Two proposed lower bounds for As²⁵⁺

In atomic units and in the continuum, eight electrons around a fixed charge 33 have H = Σ (pᵢ²/2 − 33/rᵢ) + Σ 1/rᵢⱼ, with 28 pairs. E is the lowest energy.
Test these claims.
(a) The shells hold 2, 6. Drop the repulsion within each shell, and let the lower shells screen the nucleus: E ≥ −2·33²/2 − 6·31²/8.
(b) Bazley's projection gives a pair a repulsion of at least 528/35, from ⟨r₁₂⟩ = 35/528. With 28 pairs added to the bare shells, E ≥ −(1089/2)·(2 + 6/4) + 28·528/35.

Final and intermediate bounds are rounded outwards (lower ones down, upper ones up) unless marked otherwise. The gap comes from the printed bounds.

1. A trial state. For this bound, take the filling 1s² 2p⁶, which needn't be the atom's own. Average over determinants and drop exchange. By Newton's theorem each pair repels by at most ⟨1/r⟩ of its later member, so each subshell sees a point charge Z* and can be hydrogenic. Within a nodeless one there is a further factor 1 − C(4n, 2n)/16ⁿ, at most 5/8 for 1s and 0.73 for 2p.
1s²: Z* = 33 − 5/16 = 32.6875, energy −2·32.6875²/2 ≤ −1068.4
2p⁶: Z* = 33 − 2 − 2.5·0.73 = 29.175, energy −6·29.175²/8 ≤ −638.3
The sum gives E ≤ −1706.7.

2. A bound that holds. Without repulsion the levels −1089/(2n²) fill as 2, 6, so E ≥ −(1089/2)·(2 + 6/4) = −7623/4 ≥ −1905.8.

3. The claims.
(a) comes to about −1809.7, which the bounds here don't decide. The argument fails. A point charge at the nucleus can repel more than the electron that it stands for: 1/r₁₂ ≥ 1/r₂ fails whenever electron 1 is on the far side.
(b) comes to −1483.4 (rounded down), and is false: the trial state lies at least 223.3 below it. The projection only counts pairs with both electrons in 1s, and at most one of the 28 is there.

Result: −1905.8 ≤ E ≤ −1706.7. The gap is 11.7% of the trial state's total binding, 1706.7.